Ground-state phase diagram of the Ising model on the hexagonal lattice of chains

The infinite hexagonal lattice of chains consists of the integer points (x, y, z), with metric R² = 3x² + 3xy + 3y² + 2z². Each site has a spin σ = ±1, and H = Σ J σᵢσⱼ, counting each pair once, with couplings labelled by symmetry class.

class | R² | example | pairs per site
1 | 2 | (0,0,0) to (0,0,1) | 1
2 | 3 | (0,0,0) to (1,0,0) | 3
4 | 8 | (0,0,0) to (0,0,2) | 1
6 | 11 | (0,0,0) to (1,0,2), Δz = ±2 | 6

Bound the ground-state energy per site, E₀, for all real J₁, J₂, J₄ and J₆.

With spatial averages C = ⟨σᵢσⱼ⟩, the energy per site is E = J₁C₁ + 3J₂C₂ + J₄C₄ + 6J₆C₆. An inequality that holds in every state of a small cluster can be averaged over all the cluster's symmetry images. That makes it a linear constraint on these moments in any configuration, periodic or not. Below, a, b, c, … are the values on a cluster's sites, in order, and brackets give the classes of their pairs.

On the straight row a (0,0,0), b (0,0,1), c (0,0,2) [ab, bc in class 1; ac in 4], ⟨(a−b+c)²⟩ = 3 − 4C₁ + 2C₄ ≥ 1, as the sum is odd, so L₁ = 1 − 2C₁ + C₄ ≥ 0.
On the right triangle a (0,0,0), b (1,0,0), c (0,0,2) [ab in 2; ac in 4; bc in 6], (b+c−a)² ≥ 1 gives L₂ = 1 − C₂ − C₄ + C₆ ≥ 0.
On the sites of L₂, (a−b+c)² ≥ 1 gives L₃ = 1 − C₂ + C₄ − C₆ ≥ 0.
On (0,0,0), (0,1,0), (1,0,2) [ab in 2; ac, bc in 6], (a+b−c)² ≥ 1 gives L₄ = 1 + C₂ − 2C₆ ≥ 0.
On the sites of L₄, (a+b+c)² ≥ 1 gives L₅ = 1 + C₂ + 2C₆ ≥ 0.
On (0,0,0), (1,0,0), (0,1,0) [all pairs in class 2], (a+b+c)² ≥ 1 gives L₆ = 1 + 3C₂ ≥ 0.
On the sites of L₁, (a+b+c)² ≥ 1 gives L₇ = 1 + 2C₁ + C₄ ≥ 0.
On a (0,0,0), b (1,0,0), c (0,1,0), d (0,0,2), e (1,0,2) [ab, ac, bc, de in 2; ad, be in 4; ae, bd, cd, ce in 6], ⟨(a+b+c−d−e)²⟩ = 5 + 8C₂ − 4C₄ − 8C₆ ≥ 1, so L₈ = 1 + 2C₂ − C₄ − 2C₆ ≥ 0.
On the sites of L₈, ⟨(a+b+c+d+e)²⟩ = 5 + 8C₂ + 4C₄ + 8C₆ ≥ 1, so L₉ = 1 + 2C₂ + C₄ + 2C₆ ≥ 0.

These enclose a polytope with 10 vertices. As E is linear, its least value at a vertex bounds E₀ from below.

vertex | k with Lₖ = 0 | C₁ | C₂ | C₄ | C₆ | E
I | 1, 2, 3, 4, 8 | 1 | 1 | 1 | 1 | J₁ + 3J₂ + J₄ + 6J₆
II | 1, 2, 5, 6, 8 | 1 | −1/3 | 1 | −1/3 | J₁ − J₂ + J₄ − 2J₆
III | 2, 3, 4, 7, 8 | −1 | 1 | 1 | 1 | 3J₂ + J₄ + 6J₆ − J₁
IV | 2, 5, 6, 7, 8 | −1 | −1/3 | 1 | −1/3 | J₄ − J₁ − J₂ − 2J₆
V | 4, 6, 7, 8 | −1/3 | −1/3 | −1/3 | 1/3 | (6J₆ − J₁ − 3J₂ − J₄)/3
VI | 1, 2, 3, 5, 7, 9 | 0 | 1 | −1 | −1 | 3J₂ − J₄ − 6J₆
VII | 1, 3, 4, 6, 7, 9 | 0 | −1/3 | −1 | 1/3 | 2J₆ − J₂ − J₄
VIII | 1, 4, 6, 8 | 1/3 | −1/3 | −1/3 | 1/3 | (J₁ − 3J₂ − J₄ + 6J₆)/3
IX | 1, 5, 6, 9 | 2/3 | −1/3 | 1/3 | −1/3 | (2J₁ − 3J₂ + J₄ − 6J₆)/3
X | 5, 6, 7, 9 | −2/3 | −1/3 | 1/3 | −1/3 | (J₄ − 2J₁ − 3J₂ − 6J₆)/3

Periodic structures realize these:
I: σ = +1 everywhere.
II: σ = −1 only where y ≡ 0 mod 2 (2-site cell).
III: σ = −1 only where z ≡ 0 mod 2 (2-site cell).
IV: σ = −1 only where y + z ≡ 0 mod 2 (2-site cell).
V: σ = −1 only where x − y − z ≡ 0 mod 3 (3-site cell).
VI: σ = −1 only where z ≡ 0, 1 mod 4 (4-site cell).
VII: σ = −1 only where 2y + z ≡ 0, 1 mod 4 (4-site cell).
VIII: σ = −1 only where 2x − 2y − z ≡ 0, 1 mod 6 (6-site cell).
IX: σ = −1 only where 4x − 4y + 3z ≡ 0, 1, 3, 4, 6, 9 mod 12 (12-site cell).
X: σ = −1 only where 4x − 4y + 3z ≡ 0, 1, 2, 3, 7, 8 mod 12 (12-site cell).

As all 10 are realized, the bound is always exact. A realized vertex is a ground state wherever no adjacent vertex (in brackets) is lower, for example:
VIII: J₁ + 6J₂ + 2J₄ + 6J₆ ≥ 0 (I), J₁ + 2J₄ ≥ 6J₆ (II), J₁ ≤ 0 (V), J₁ + 2J₄ ≤ 0 (VII).
IX: J₁ + 2J₄ ≥ 0 (II), 6J₂ ≥ J₁ + 2J₄ + 6J₆ (VI), 6J₆ ≥ J₁ + 2J₄ (VII), J₁ ≤ 0 (X).
X: 2J₄ ≥ J₁ (IV), J₁ + 6J₂ ≥ 2J₄ + 6J₆ (VI), J₁ + 6J₆ ≥ 2J₄ (VII), J₁ ≥ 0 (IX).

The last table starts from the box in which each moment has its own range, and admits the Lₖ by cluster size. It counts the region's vertices and those that a structure realizes. The searches whose results were kept took 0.9 s.

inequalities | vertices | realized | relative volume
none | 16 | 2 | 11.6
up to 3 sites | 9 | 6 | 1.29
up to 5 sites | 10 | 10 | 1.00